Bound states of a waveguide junction with three leads

· · ← A B · · ·
· · · C D E · ·
· · · · F · · ·
G H I J K L M N
· · O P · ↓ · ↓

The lettered columns are 2, 2, 3, 3, 1, 1, 1 and 1 wide, and the rows, from the top, 2, 1, 2, 2 and 3 high. Each arrow continues its row or column to infinity. With hard walls, bound the eigenvalues λₙ of −∇² below the continuum.

Bounds are rounded outwards (lower ones down, upper ones up). Gaps and binding energies come from the printed numbers.

The leads are 1 and 2 wide, so the continuum's edge is π²/4 = 2.467401. Cutting off the leads and separating these pieces, with Neumann conditions on all sides that aren't entirely wall, can only lower any level that lies below the edge:

piece | size | hard on | levels/π²
ABCD | 4×3 | top | 0 + (1/6)² = 1/36; (1/4)² + (1/6)² = 13/144; too high: 0 + (1/2)² = 1/4
E | 1×1 | right, bottom, top | too high: (1/2)² + 1 = 5/4
F | 1×2 | left, right | too high: 1 + 0 = 1
GH | 4×2 | left, bottom, top | too high: (1/8)² + (1/2)² = 17/64
IJOP | 6×5 | bottom, top | 0 + (1/5)² = 1/25; (1/6)² + (1/5)² = 61/900; (1/3)² + (1/5)² = 34/225; 0 + (2/5)² = 4/25; (1/6)² + (2/5)² = 169/900; too high: (1/3)² + (2/5)² = 61/225
KL | 2×2 | no side | 0 + 0 = 0; too high: 0 + (1/2)² = 1/4
M | 1×2 | bottom, top | too high: 0 + (1/2)² = 1/4
N | 1×2 | right, top | too high: (1/2)² + (1/4)² = 5/16

With eight values below 1/4, at most eight levels lie there. Hard walls around ABCD (4×3, with 25/144) and IJOP (6×5, with 61/900, 34/225 and 169/900) prove at least four.

Cut each lead off. A hard wall at the cut raises the levels. A Robin wall with the coefficient κ = √(t − ε), where t is that lead's threshold, can only lower any level that lies below the energy ε. With ε at the edge, finite elements (Lehmann–Goerisch from below, Ritz from above) bracket the count:

lead kept, in widths | Robin levels ≥ | hard levels ≤ | count | time
0 | 0.6508, 1.397, 1.453, 1.792, 2.321, 2.443, 2.682 | 0.6510, 1.399, 1.690, 1.794, 2.370, 2.453, 2.897 | 6 | 0.7 s
1/2 | 0.6508, 1.397, 1.560, 1.792, 2.325, 2.443, 2.625 | 0.6509, 1.398, 1.593, 1.793, 2.330, 2.445, 2.797 | 6 | 0.6 s
3/2 | 0.6508, 1.397, 1.575, 1.792, 2.325, 2.443, 2.544 | 0.6509, 1.398, 1.577, 1.793, 2.327, 2.445, 2.724 | 6 | 0.8 s

Putting ε at each level gives the lower bounds below, and trial tails that decay at the rate κ give the upper ones. Binding is the edge minus the upper bound.

n | widest lead's κ | lower | upper | binding/edge | gap/binding
1 | 1.347 | 0.650885 | 0.650887 | 73.6% | 0.00011%
2 | 1.034 | 1.39776 | 1.39779 | 43.3% | 0.0028%
3 | 0.944 | 1.57591 | 1.57594 | 36.1% | 0.0034%
4 | 0.8214 | 1.79241 | 1.79243 | 27.4% | 0.0030%
5 | 0.3759 | 2.32596 | 2.32599 | 5.73% | 0.021%
6 | 0.1528 | 2.444008 | 2.444020 | 0.95% | 0.051%

So exactly six levels lie below the edge. The maps give the trial probabilities in percent (uncertified), with the sign of ψ, or ± where both signs matter.

n = 1, with under 1% in the leads:
 ·  ·  · <1 <1  ·  ·  ·
 ·  ·  · <1 <1 <1  ·  ·
 ·  ·  ·  · <1  ·  ·  ·
<1 <1 16 16 <1 <1 <1 <1
 ·  · 34 34  ·  ·  ·  ·

n = 2, with under 1% in the leads:
  ·   ·   ·  <1  <1   ·   ·   ·
  ·   ·   ·  <1  <1  <1   ·   ·
  ·   ·   ·   ·  <1   ·   ·   ·
 <1  +1 +19 −20  −1  <1  <1  <1
  ·   · +30 −29   ·   ·   ·   ·

n = 3, with 3% in the leads:
  ·   ·   · +73  +6   ·   ·   ·
  ·   ·   · +16  +2  <1   ·   ·
  ·   ·   ·   ·  <1   ·   ·   ·
 <1  <1  <1  <1  <1  <1  <1  <1
  ·   ·  <1  <1   ·   ·   ·   ·

n = 4, with under 1% in the leads:
  ·   ·   ·  <1  <1   ·   ·   ·
  ·   ·   ·  <1  <1  <1   ·   ·
  ·   ·   ·   ·  <1   ·   ·   ·
 <1  −1 −23 −23  −2  <1  <1  <1
  ·   · +25 +26   ·   ·   ·   ·

n = 5, with under 1% in the leads:
  ·   ·   ·  <1  <1   ·   ·   ·
  ·   ·   ·  <1  <1  <1   ·   ·
  ·   ·   ·   ·  <1   ·   ·   ·
 <1  <1  −7 ±22 +20 +14  +5  +1
  ·   · +22  ±9   ·   ·   ·   ·

n = 6, with under 1% in the leads:
  ·   ·   ·  <1  <1   ·   ·   ·
  ·   ·   ·  <1  <1  <1   ·   ·
  ·   ·   ·   ·  <1   ·   ·   ·
 +2 +19 ±30 ±11  +2  +2  +1  <1
  ·   ·  ±8 ±25   ·   ·   ·   ·